Quantum bond vibrations in a C₂₀H₁₄ skeleton with two six-membered rings, one seven-membered ring and one eight-membered ring

In a Su–Schrieffer–Heeger model without Coulomb terms, 20 π electrons in all, each of spin ½, move on 20 carbon atoms, bonded along 1–2–3–4–5–6–7–8–9–10–11–1, 3–9, 5–20–19–18–17–16–15–6, 7–12–13–14–15. The one-electron matrix h has −t on each of the 23 bonds, and each t is the coordinate of its own untruncated oscillator, with the potential (t − 1)²/κ and the quantum ω. In units of an unstrained bond's hopping, κ = 1 and ω = 0.2. Enclose the ground energy E, counted from the free oscillators' zero-point energy.

Bounds are rounded outwards (lower ones down, upper ones up), and both terms of a bond's energy are rounded so as to lower it. The tables' gaps come from the printed numbers.

At t = 1, det(x + h) = x²⁰ − 23x¹⁸ + 221x¹⁶ − 1160x¹⁴ − 2x¹³ + 3649x¹² + 22x¹¹ − 7088x¹⁰ − 96x⁹ + 8414x⁸ + 210x⁷ − 5777x⁶ − 240x⁵ + 2002x⁴ + 134x³ − 241x² − 28x + 1. The occupied Hückel levels are −2.468, −2.144, −1.843, −1.658, −1.445, −1.253, −1.171, −0.962, −0.509, −0.029, which before rounding give −26.963. A Lewis structure that doubles 1–2, 3–4, 5–20, 6–15, 7–12, 8–9, 10–11, 13–14, 16–17, 18–19, at t = 2, gives E ≤ −10·3 = −30.

At any geometry the electrons' energy is at least −tr|X|, with X = h − μ, and tr|X| ≤ tr(A + XA⁻¹X)/2 for every matrix A > 0. That is quadratic in the t's, so H lies above a set of softened harmonic oscillators. For μ = 0 and a diagonal A, each atom adds −A/2. A bond gains −ct², with c the mean of 1/A on its two atoms, and its ground energy is −c/(1 − κc) + (ω/2)(√(1 − κc) − 1).
A = 2.5, as in McClelland's bound, gives E ≥ −20·1.25 − 23(0.6667 + 0.0226) = −40.8539. Better, take A = 2.4 on the 14 atoms with two bonds and 2.8 on the six atoms with three bonds:
nine bonds of type 2–2: c = 5/12, 1 − κc = 7/12, energy −0.7143 − 0.0237
ten bonds of type 2–3: c = 65/168, 1 − κc = 103/168, energy −0.6311 − 0.0217
four bonds of type 3–3: c = 5/14, 1 − κc = 9/14, energy −0.5556 − 0.0199
So E ≥ −(14·2.4 + 6·2.8)/2 − 9·0.738 − 10·0.6528 − 4·0.5755 = −40.672.

From above, relaxing the bonds to t = 1 + κp, with p the bond order, moves the levels to −3.82, −3.37, −2.98, −2.64, −2.31, −2.04, −1.88, −1.58, −0.95, −0.28, at an elastic cost of 8.491. From the unrounded levels, that determinant gives E ≤ −35.203, and mixing in states with one phonon and one electron–hole pair gives E ≤ −35.386 (50 ms). The unrounded levels' HOMO–LUMO gap goes from 0.189 to 0.730. The tables give upper minus lower bound relative to the upper bound's gain over Hückel, here 8.423. The choice A = |X|, with μ at the Fermi level, makes the inequality exact at one geometry. At the relaxed one its diagonal is 2.16, 2.13, 2.42, 1.95, 2.41, 2.30, 2.47, 1.90, 2.45, 2.12, 2.18, 2.10, 2.22, 2.10, 2.44, 2.05, 2.16, 2.04, 2.15, 1.94. The first two rows are worked above, and the last bound is a separate certificate with a full matrix A.
A | E ≥ | gap
a number | −40.8539 | 65%
by number of bonds | −40.672 | 63%
|X| with every t ≈ 1.58 | no bound: the oscillators are unstable | undefined
|X| at the relaxed geometry | no bound: the oscillators are unstable | undefined
optimized (60 ms) | −36.271 | 11%

The optimized A leaves frequencies of 0.24 to 0.80 times ω. Against the determinant it loses 1.068, 14% of that in the potential's minimum and 86% in zero-point energy, while the phonon admixture gains 0.183. Uncertified:
bonds | Hückel p | relaxed t | mean t in the lower bound
1–2 | 0.72 | 1.82 | 1.72
1–11 | 0.59 | 1.46 | 1.55
2–3 | 0.55 | 1.44 | 1.54
3–4 | 0.58 | 1.72 | 1.54
3–9 | 0.46 | 1.39 | 1.46
4–5 | 0.61 | 1.48 | 1.62
5–6 | 0.41 | 1.30 | 1.37
5–20 | 0.56 | 1.75 | 1.52
6–7 | 0.55 | 1.61 | 1.54
6–15 | 0.53 | 1.59 | 1.54
7–8, 9–10 | 0.54 | 1.43 | 1.51
7–12 | 0.53 | 1.56 | 1.54
8–9 | 0.61 | 1.74 | 1.60
10–11 | 0.73 | 1.83 | 1.73
12–13 | 0.71 | 1.72 | 1.69
13–14 | 0.62 | 1.61 | 1.62
14–15 | 0.63 | 1.67 | 1.61
15–16 | 0.43 | 1.30 | 1.41
16–17 | 0.74 | 1.88 | 1.74
17–18 | 0.55 | 1.36 | 1.53
18–19 | 0.66 | 1.84 | 1.63
19–20 | 0.62 | 1.43 | 1.63

one change | range of relaxed t | E ≥, relaxed A | E ≥, optimized A | E ≤ | gap
ω = 0.03 | as above | unstable | −35.436 | −35.233 | 2.5%
ω = 0.3 | as above | unstable | −36.713 | −35.464 | 15%
ω = 0.5 | as above | unstable | −37.529 | −35.603 | 22%
ω = 1 | as above | unstable | −39.347 | −35.878 | 39%
κ = 0.1 | 1.04 to 1.08 | −27.969 | −27.947 | −27.802 | 17%
κ = 0.2 | 1.08 to 1.15 | −28.968 | −28.903 | −28.640 | 16%
κ = 0.3 | 1.11 to 1.23 | −29.961 | −29.844 | −29.476 | 15%
κ = 1.2 | 1.34 to 2.08 | unstable | −38.092 | −37.112 | 9.7%
κ = 1.5 | 1.39 to 2.38 | unstable | −40.829 | −39.739 | 8.5%